Bose–Bose mixture on the kagome bilayer at filling 1/2 + 1/2

Each site of the infinite kagome bilayer (one layer directly above the other) holds any number of bosons a and b, with n = n_a + n_b. A site has 4 in-plane bonds and 1 interlayer bond.
H = −Σ_in-plane K_ij − ½ Σ_interlayer K_ij + Σ u_i, with K_ij = a_i†a_j + b_i†b_j + h.c. and u = 2n_a(n_a − 1) + 2n_b(n_b − 1) + 2n_a n_b.
Bound e, the lowest energy per site at mean density ⟨n_a⟩ = 1/2 and ⟨n_b⟩ = 1/2.

Bounds and percentage ranges are rounded outwards (lower ends down, upper ends up). Gaps and other percentages come from the printed numbers.

Anderson's bound writes H as a sum of overlapping cluster Hamiltonians h, each at least its lowest level. A chemical potential handles the density: replacing u by v = u + 2n shifts e by 2. Each h conserves N = Σ n, so small N can be diagonalized (levels at or near the minimum are rounded down, to certified floors). For the tail of large N, h is bounded by a sum of one-site floors, since ±K_ij ≤ n_i + n_j, and minimizing over the composition gives u ≥ (3/2)n² − 2n.
An in-plane bond has h = −K₁₂ + (2/9)(v₁ + v₂). On |a, b⟩, |ab, 0⟩ (symmetrized) it is [8/9, −2; −2, 4/3]. For N = 0…4 the lowest levels, with their (N_a, N_b), are 0, −0.556 (1, 0), −0.9012 (1, 1), −0.844 (2, 1), −0.567 (2, 2). For whole n the floor is (1/3)n² − n ≥ 0.7n − 2.1 on each end, so h ≥ 0.7N − 4.2, which is at least −0.7 from N = 5 on.
An interlayer bond has 1/2 times the h of an in-plane bond.
So e ≥ −2 + 2 × (−0.9012) + 1/2 × (−0.4506) ≥ −4.028.

Trial states bound e from above. The best Gutzwiller product of one-site states that was found has probabilities P(0), P(1), … ≈ 0.291, 0.462, 0.206, 0.038, 0.003, <0.001, … with |⟨a⟩| = 0.69 and |⟨b⟩| = 0.69. From its unrounded amplitudes, on-site energy 0.9619 and hopping −4.2855 give e ≤ −3.323. Products of clusters of 2 sites, holding 1/4 of the in-plane bonds, give −3.331.

In the table, a cluster's bonds first have equal weights within a class, each with its share of its ends. Then each u, n_a, n_b and bond gets its own weight. The chemical potential is optimized for every entry. Sectors up to the listed N (lower for a row's smaller clusters) are certified one by one, on symmetric states, which hold the lowest level by Perron–Frobenius. Gaps from the reweighted bounds to −3.331 are relative to T = 4.28, the size of the hopping energy in the cluster product.
clusters | sites | N ≤ | states in the largest sector | e ≥ (equal) | e ≥ (reweighted) | gap | seconds
bonds | 2, 2 | 18 | 50 | −4.028 | −4.028 | 16% | 1
pairs of adjacent bonds of one class + interlayer bonds | 3, 2 | 8 | 117 | −3.764 | −3.739 | 9.5% | 0.4
triangles + interlayer bonds | 3, 2 | 8 | 42 | −3.757 | −3.735 | 9.4% | 0.2
4-rings | 4 | 10 | 784 | −3.759 | −3.759 | 10% | 0.7

Once averaged over the lattice's symmetries, a state has the same ⟨n⟩, ⟨u⟩ and ⟨K⟩ throughout each class, and reweighting exploits that. The optimum of the equally weighted triangles + interlayer bonds has these uncertified averages:
part | averages | its best share of the class's u or K
α: 3 sites of degree 2 | ⟨n⟩ = 1.01, ⟨u⟩ = 0.70 | 1.00
3 in-plane bonds α–α | ⟨K⟩ = 1.97 | 1.00
β: 2 sites of degree 1 | ⟨n⟩ = 1.00, ⟨u⟩ = 0.44 | <0.01
1 interlayer bond β–β | ⟨K⟩ = 1.99 | 1.00
After reweighting, ⟨u⟩ = 0.50 to 0.66 on sites, ⟨K⟩ = 1.95 on in-plane bonds and ⟨K⟩ = 2.00 on interlayer bonds. Leaving the weights of n or of u unoptimized gives −3.748 or −3.757. With all weights free, also making equivalent sites agree on every P(n) up to n = 4 gives −3.733. Thus −3.733 ≤ e ≤ −3.331, and the Gutzwiller bound is too high by 0.18% to 9.6% of T.

With the hopping scaled by s, using reweighted triangles + interlayer bonds:
s | e ≥ | Gutzwiller e ≤
1/4 | −0.575 | −0.335
1/2 | −1.576 | −1.245
3/4 | −2.643 | −2.264
5/4 | −4.839 | −4.403
3/2 | −5.949 | −5.494
2 | −8.179 | −7.697
As e is concave in s, the true hopping energy at s = 1 is at least (−8.179 + 3.331)/1 = −4.848 and at most (−3.331 + 0.575)/0.75 < −3.674.